Casimir inequalities for the spin-(3/2, 1, 3/2) Heisenberg chain of linked triangles

Each cell n ∈ ℤ has spins aₙ, bₙ and cₙ of lengths 3/2, 1 and 3/2 (ħ = 1), and

H = Σₙ [aₙ·bₙ + bₙ·cₙ + aₙ·cₙ + cₙ·aₙ₊₁].

Bound the ground-state energy per cell, e, in exact rationals by adding angular momenta.

Bounds and percentage ranges are rounded outwards (lower ends down, upper ends up), but a fraction's decimal after ≈ is rounded to the nearest. The gap and percentages come from the printed bounds.

Averaged over n, let x = ⟨aₙ·bₙ + bₙ·cₙ⟩/2, y = ⟨aₙ·cₙ⟩ and z = ⟨cₙ·aₙ₊₁⟩, so that e = 2x + y + z. A block here is two groups of spins, with one coupling inside each and one between them. The pairs in a group of total length A add up to [A(A + 1) − Σs(s + 1)]/2, and groups of lengths A ≥ B have a scalar product in [−B(A + 1), AB]. A block's lowest level, averaged over its images under the lattice's symmetries, is a linear inequality on the means, and a linear program combines these.

Single bonds give x ≥ −5/2, y ≥ −15/4 and z ≥ −15/4, so e ≥ −5 − 15/4 − 15/4 = −25/2 = −12.5.

Blocks of three spins:
- With a₁ + c₁ of length 0, 1, 2 or 3, 2 b₁·(a₁ + c₁) + a₁·c₁ is at least 0 − 15/4 = −15/4, −4 − 11/4 = −27/4, −6 − 3/4 = −27/4 or −8 + 9/4 = −23/4, so 4x + y ≥ −27/4 (the last optimum had −55/4).
- c₁·(a₁ + a₂) ≥ −3/2×(3 + 1), so y + z ≥ −6 (was −15/2).
Then e = (1/2)(4x + y) + (1/2)(y + z) + (1/2)z ≥ −27/8 − 3 − 15/8 = −33/4 = −8.25. An optimal point is x = −9/8, y = −9/4, z = −15/4. Such blocks of four, five or six gain nothing in x, y and z alone.

Bring in the uncoupled p = ⟨bₙ·aₙ₊₁ + cₙ·bₙ₊₁⟩/2 and q = ⟨aₙ·aₙ₊₁ + cₙ·cₙ₊₁⟩/2, which must cancel in the end:
- With a₁ + b₁ + a₂ of length 0, 1, 2, 3 or 4, 2 c₁·(a₁ + b₁ + a₂) + a₁·b₁ + a₁·a₂ + b₁·a₂ is at least −19/4, −35/4, −43/4, −43/4 or −39/4, so 3x + 2y + 2z + p + q ≥ −43/4.
- With a₁ + b₁ of length ½, 3/2 or 5/2, −a₂·(a₁ + b₁) + a₁·b₁ is at least −3/4 − 5/2 = −13/4, −9/4 − 1 = −13/4 or −15/4 + 3/2 = −9/4, so x − p − q ≥ −13/4.
Then e = (1/2)(3x + 2y + 2z + p + q) + (1/2)(x − p − q) ≥ −43/8 − 13/8 = −7. An optimal point is x = −3/2, y = −3/4, z = −13/4, p = 3/2, q = 1/4.

All two-group blocks of up to six among seven consecutive spins (ordered a₁, b₁, c₁, a₂, …), with 12 unknowns, stay at −7. The uncoupled p and q were picked with hindsight, by trying subsets of the means in this program's certificate.

From above, take products of blocks in which two groups at full length are coupled to their least total spin. The projection theorem gives the moments, and a bond between blocks has their product. Periods of 1, 2 and 3 cells were searched.
- Single spins, repeated every cell: point a₁ up and b₁, c₁ down. Then x = (−3/2 + 3/2)/2 = 0, y = −9/4 and z = −9/4, so e ≤ −9/2 = −4.5.
- Pairs, repeated every two cells: couple a₁ with b₁ to total spin ½, pointing up, so that ⟨a₁·b₁⟩ = −5/2, ⟨aᶻ₁⟩ = 5/6 and ⟨bᶻ₁⟩ = −1/3; likewise c₂ with b₂, pointing down; point a₂ up and c₁ down. Then x = (−2×5/2 + 2×1/2)/4 = −1, y = −5/4 and z = (−9/4 − 25/36)/2 = −53/36, so e ≤ −85/18 ≈ −4.7222.
- Up to five spins, repeated every two cells: couple b₁ + a₂ (spin 5/2) with c₁ + b₂ (spin 5/2) to a singlet, so that, for example, ⟨b₁·b₂⟩ = −7/5, ⟨c₁·a₂⟩ = −63/20 and ⟨b₁·c₁⟩ = −21/10; couple c₂ with a₃ to a singlet, so that ⟨c₂·a₃⟩ = −15/4. Then x = (2×0 − 2×21/10)/4 = −21/20, y = 0 and z = (−63/20 − 15/4)/2 = −69/20, so e ≤ −111/20 = −5.55.

Numerically, weighted clusters of 7 spins certify e ≥ −6.739 (0.3 s for the best cluster tried), and a matrix-product state of bond dimension 32 certifies e ≤ −6.612 (1 s). The gap between the rational bounds −7 and −111/20 is 1.45, about 22% of |e| ≈ 6.612. By the numerical bounds, the rational lower bound's own error is 18 to 27% of that gap.

The matrix-product state has x = −1.053, y = −1.729, z = −2.777, p = 0.614 and q = 1.180 (uncertified). Its excess over −7, which includes its own error, is the sum of each inequality's slack times its multiplier:

inequality | slack | multiplier | product
3x + 2y + 2z + p + q ≥ −43/4 | 0.373 | 1/2 | 0.187
x − p − q ≥ −13/4 | 0.403 | 1/2 | 0.202

These products, from the rounded means, add up to 0.389.

With coupling J on the z bonds, e = 2x + y + Jz. Keep to coupled pairs. Other blocks then matter too:
- With a₁ + c₁ of length 0, 1, 2 or 3, b₁·(a₁ + c₁) + 2 a₁·c₁ is at least 0 − 15/2 = −15/2, −2 − 11/2 = −15/2, −3 − 3/2 = −9/2 or −4 + 9/2 = 1/2, so x + y ≥ −15/4.

J | optimal x, y, z | e ≥
0 to 1/2 | −1, −11/4, −13/4 | −19/4 − (13/4)J
1/2 to 4 | −9/8, −9/4, −15/4 | −9/2 − (15/4)J